Error bounds on the dipole moment μ_z of 4-borylphenol

4-Borylphenol, C₆H₇BO, is the planar ring C(OH)–CH–CH–C(BH₂)–CH–CH, numbered 1 to 6 in that order, with O7 on C1 and B8 on C4. The ring atoms lie on a circle in the yz plane, with z pointing from its centre to C1 and numbers increasing from +z towards +y, and outside bonds are radial (120° angles within substituents, O–H turned towards the next ring atom). It has C1–C2 = 1.41, C2–C3 = 1.39, C3–C4 = 1.42, C4–C5 = 1.42, C5–C6 = 1.39, C6–C1 = 1.40, C1–O7 = 1.34, C4–B8 = 1.54, O–H = 0.97, C–H = 1.09 and B–H = 1.19 Å. Ĥ is the Coulomb Hamiltonian of 8 π electrons (48 more are frozen) in 8 orbitals: π₁² π₂² π₃² π₄² of Hartree–Fock (RHF) in cc-pVDZ, and the 4 virtual π combinations closest to the STO-3G space. Its rounded integrals define a finite-basis problem, not the continuum one. Energies are in mEh, with totals counted from E(RHF) = −330.844 Eh. The Fock levels are π₁ −601 (66% on O7), π₂ −481 (20% on C4), π₃ −347 (28% on C2), π₄ −318 (32% on C4), π₅ 159 (46% on B8), π₆ 237 (28% on C3), π₇ 316 (39% on B8) and π₈ 476 (24% on C4). Percentages are uncertified weights of orbitals on atoms and, below, of vectors in excitations i → a of the RHF determinant (only the largest are listed).

ψ is the lowest of 1764 ¹A′ states (in Cs), and A is the dipole moment μ_z, Σqz over all charges q, about the centre of nuclear charge (in D). Operators are projected on these states. Atomic orbitals are the valence STO-3G functions, projected on the active orbitals and Löwdin-orthogonalized. Enclose ⟨A⟩ in ψ from the means E, a and standard deviations σ, Δ of Ĥ, A in trial states φ: configuration interaction truncated by excitation rank. A sharp floor under the second level may be used. Bounds are rounded outwards. Widths are taken from the printed bounds; other table entries, intermediate steps and diagnostics use unrounded values.

As an exception, ratios quoted in the text come from the printed numbers. Bounds on sin θ are rounded up, and the worst-case cos θ down.

The one-electron matrix of A has the rounded eigenvalues −12.8, −6.4, −3.1, −3, 3.6, 3.7, 7.1, 14.5, and the frozen electrons add 22.5. Filling the unrounded ones from either end with 4 pairs gives A₋ = −29 ≤ A ≤ A₊ = 81. Shell by shell, RHF gives 22.498 (frozen electrons) − 2×10.310 (π₁) − 2×0.230 (π₂) − 2×0.025 (π₃) + 2×0.331 (π₄) ≈ 2.03. The determinant's Δ² = 2×4.50² (π₄ → π₅) + 2×3.29² (π₃ → π₆) + 2×0.640² (π₄ → π₇) + 2×0.615² (π₂ → π₇) + … ≈ 8.05², and its σ² = 224² is 12% π₃² → π₆², 9.6% π₂ π₃ → π₆ π₈ and 9.3% π₃ π₄ → π₅ π₆. The second ¹A′ level (42% π₃ → π₅), rounded down, is β = 168. A verified Cholesky factorization of Ĥ − β plus a rank-one term proves that only ψ lies below it (this step needs the whole matrix, and is not timed below).

Write ψ = φ cos θ + χ sin θ, with χ ⊥ φ. Any admixture of levels above β adds to the spread of φ's energy, so (Temple, Eckart) tan θ ≤ σ/(β − E), which for CISD is 71.53/(168 + 59.2): at worst, sin θ = 0.3004 and cos θ = 0.9538. If B ⪰ 0 has mean b in φ, Cauchy–Schwarz gives ⟨B⟩ ≥ ⟨ψ|B|φ⟩²/b ≥ (b cos θ − Δ sin θ)²/b for a positive bracket (Weinhold). Here a = 1.9 and Δ = 7.122. For B = A + 29 the bracket is 30.9×0.9538 − 7.122×0.3004 = 27.3, so ⟨A⟩ ≥ −29 + 27.3²/30.9 ≈ −5. For B = 81 − A the bracket is 79.1×0.9538 − 7.122×0.3004 = 73.3, so ⟨A⟩ ≤ 81 − 73.3²/79.1 ≈ 14.

The same steps for each trial state, with the milliseconds taken to find it, give:
φ | dimension | ms | E | σ | a | Δ | sin θ ≤ | lower | upper
RHF | 1 | <0.1 | 0.0 | 224 | 2.0 | 8.05 | 0.801 | −25 | 60
CISD | 153 | 2 | −59.2 | 71.5 | 1.9 | 7.12 | 0.301 | −5 | 14
CISDT | 569 | 20 | −60.3 | 63.2 | 1.9 | 7.05 | 0.267 | −4 | 12
CISDTQ | 1195 | 160 | −62.9 | 8.98 | 1.8 | 6.96 | 0.0389 | 1.2 | 2.5
CISDTQ5 | 1611 | 600 | −62.9 | 7.77 | 1.8 | 6.96 | 0.0337 | 1.3 | 2.4
CISDTQ56 | 1747 | 890 | −62.9 | 0.131 | 1.838 | 6.96 | 0.000569 | 1.830 | 1.847

The RHF value, 2.0312, is first excluded by CISDTQ56, and that proves that correlation in this space lowers ⟨A⟩ by 0.184 to 0.202 D. ⟨A⟩ is positive, as CISDTQ is the first to prove. The width at CISDTQ56 is 8.8% of 0.193, the distance from RHF's 2.031 to the uncertified true 1.838.

Diagonalization (uncertified) gives E₀ = −62.92 and ⟨A⟩ = 1.8381, and locates the slack. For some of the trial states, the table compares the bound on sin θ that an exact E₀ would allow with the true value, and then shows what the error χ is made of and how much it changes ⟨A⟩:
φ | E − E₀ | Eckart's √((E − E₀)/(β − E₀)) | true sin θ | χ | unsigned cosine of χ and (A − a)φ | linear term, sin 2θ ⟨χ, Aφ⟩ | ⟨A⟩ − a
CISD | 3.7 | 0.13 | 0.057 | 56% quadruples | 0.096 | −0.078 | −0.081
CISDT | 2.7 | 0.11 | 0.045 | 90% quadruples | 0.048 | −0.031 | −0.034
CISDTQ | 0.033 | 0.013 | 0.0038 | 65% 6-fold excitations | 0.029 | −0.0016 | −0.0015
CISDTQ5 | 0.024 | 0.011 | 0.0031 | 98% 6-fold excitations | 0.010 | −0.00044 | −0.00047

At CISDT, the bound on sin θ is 5.9 times the truth: it allows for an error only 231 above E₀, while the root-mean-square excitation is 1400. For CISDT, (A − a)φ is 91% singles and χ mainly quadruples, and taking the two as parallel overstates the linear term 21-fold.

With CISDTQ56's sin θ ≤ 0.000569, other observables are bounded too:
observable | range | RHF | a | Δ | lower | upper
C5–C6 π bond order, ½(u†v + v†u) summed over spin, for their atomic p_x orbitals u and v | [−1, 1] | 0.6918 | 0.6547 | 0.452 | 0.6542 | 0.6553
spatial extent, Σr² over the 8 active electrons, about the centre of nuclear charge (in a₀²) | [77.8, 171.9] | 121.052 | 120.744 | 10.1 | 120.732 | 120.756